A Peierls distortion of the Hubbard model on a branched chain with eight sites per cell at n = 1/2

Spin-½ electrons move on an infinite one-dimensional lattice with sites A, B, C, D, E, F, G and L in each cell. Each cell's bonds, with the far end's cell offset in brackets, are of two types:
  α: A–B, B–C, E–F, F–G
  β: B–D, B–L, F–L, F–D(1)
Coordination numbers are 1 for A, C, E and G, 4 for B and F, and 2 for D and L.

  H = −Σ_bonds t T_ij + Σ_sites U d_i,

with T_ij = Σ_σ (c†_iσ c_jσ + h.c.), n_i = n_i↑ + n_i↓ and d_i = n_i↑ n_i↓. Here t = 1 and U = 3. There are n = 1/2 electrons per site, or 4 per cell, and e is the ground-state energy per site. A static distortion multiplies t by 1 + u on B–D and F–D(1), and by 1 − u on B–L and F–L, at an elastic cost Ku² per site, with |u| ≤ 1. For which K does the minimum of Φ = e(u) + Ku² provably lie at u ≠ 0, and where?

Bounds on e, Φ and |u| are rounded outwards (lower ones down, upper ones up), and the limits on K down. Gaps come from the printed numbers.

Lower bounds come from Anderson's argument. In a symmetry-averaged state equivalent terms have equal means, so one cell of H − μ Σ n_i has the same mean as any cluster operator h with the same total coefficient for each type of term. That mean is at least the lowest level of h over all particle numbers. The equivalent sites are A ~ C ~ E ~ G, B ~ F and D ~ L. At u ≠ 0 only the symmetries that keep the distortion count, so some types split. The coefficients are optimized on the sites A0 B0 D0 L0, and then on A0 B0 E0 F0 G0 L0 B1 D1, there with T_ij and S_i·S_j allowed on further pairs (S_i the spin at i), in 10 s a point. Sites are named by position, so B1 is site B of cell 1. Upper bounds are from matrix-product states of bond dimension up to 56. The gap between the two is given relative to the energy 0.8075 that the undistorted trial state gains over uncorrelated sites, filled at random so as to minimize just the on-site terms. These have energy 0.

At u = 0, with sites numbered from 1 as listed, the coefficients on four sites, at μ = −0.63, round to
  h = −4 T_12 − 4(T_23 + T_24)/2 + 12 d_1 + 6 d_2 + 6(d_3 + d_4)/2 + 2.52 n_1 + 1.26 n_2 + 1.26(n_3 + n_4)/2.
With 0, 1, 2, … electrons the lowest levels are about 0.00, −3.41, −5.276, −4.25, −1.88, 1.68, 6.38, 17.68, 34.08. The proved minimum gives e ≥ [−5.2759 − 0.63 × 4]/8 ≥ −0.9745.

At u = 0.5, the coefficients on four sites, at μ = −0.66, round to
  h = −4 T_12 − 3 T_23 − T_24 + 12 d_1 + 6 d_2 + 3 d_3 + 3 d_4 + 2.64 n_1 + 1.32 n_2 + 0.66 n_3 + 0.66 n_4.
The levels are about 0.00, −3.60, −5.576, −4.77, −2.09, 1.54, 6.48, 18.02, 34.56. The proved minimum gives e ≥ [−5.5765 − 0.66 × 4]/8 ≥ −1.0271.

The table's other lower bounds, including all those on 8 sites, come from separate certificates that are not shown. Unless stated otherwise, what follows uses the better lower bound in each row.
u | lower bound, 4 sites | lower bound, 8 sites | upper bound | gap
0 | −0.9745 | −0.8189 | −0.8075 | 1.4%
0.1 | −0.9766 | −0.8200 | – | –
0.2 | −0.9828 | −0.8229 | −0.8119 | 1.4%
0.3 | −0.9933 | −0.8278 | −0.8176 | 1.3%
0.4 | −1.0080 | −0.8349 | −0.8257 | 1.1%
0.5 | −1.0271 | −0.8442 | −0.8363 | 0.98%
0.6 | −1.0505 | −0.8560 | −0.8497 | 0.78%
0.8 | −1.1095 | −0.8893 | −0.8858 | 0.43%
1 | −1.1827 | −0.9386 | – | –

The lattice distorts if some trial state has Φ below the lower bound at u = 0:
  u = 0.2: −0.8119 is too high
  u = 0.3: −0.8176 is too high
  u = 0.4: (−0.8189 + 0.8257)/0.4² proves it for K < 0.042
  u = 0.5: (−0.8189 + 0.8363)/0.5² proves it for K < 0.069
  u = 0.6: (−0.8189 + 0.8497)/0.6² proves it for K < 0.085
  u = 0.8: (−0.8189 + 0.8858)/0.8² proves it for K < 0.104
So u ≠ 0 for every K < 0.104. The bound from four sites would prove nothing. If the trial energy at u = 0 were exact, the limit would be 0.122.

A symmetry reverses u, and e is concave in u since H is linear in it. So between grid points e lies above the chords of the lower bounds. At K = 0.084 the best trial state has Φ ≤ −0.8858 + 0.084 × 0.8² ≤ −0.8320.
range of u | slope of the chord | Φ is at least | verdict
0 to 0.1 | −0.011 | −0.8193 | excluded
0.1 to 0.2 | −0.029 | −0.8197 | excluded
0.2 to 0.3 | −0.049 | −0.8203 | excluded
0.3 to 0.4 | −0.071 | −0.8215 | excluded
0.4 to 0.5 | −0.093 | −0.8232 | excluded
0.5 to 0.6 | −0.118 | −0.8258 | excluded
0.6 to 0.8 | −0.1665 | −0.8356 | possible
0.8 to 1 | −0.2465 | −0.8546 | possible
Solving for the crossings, and rounding outwards, leaves 0.71 ≤ |u| ≤ 1.

At K = 0.057, u = 0.8 gives Φ ≤ −0.8493, which leaves 0.75 ≤ |u| ≤ 1. At K = 0.2, u = 0 gives Φ ≤ −0.8075, which leaves |u| ≤ 0.35. At K = 0.5, u = 0 gives Φ ≤ −0.8075, which leaves |u| ≤ 0.18.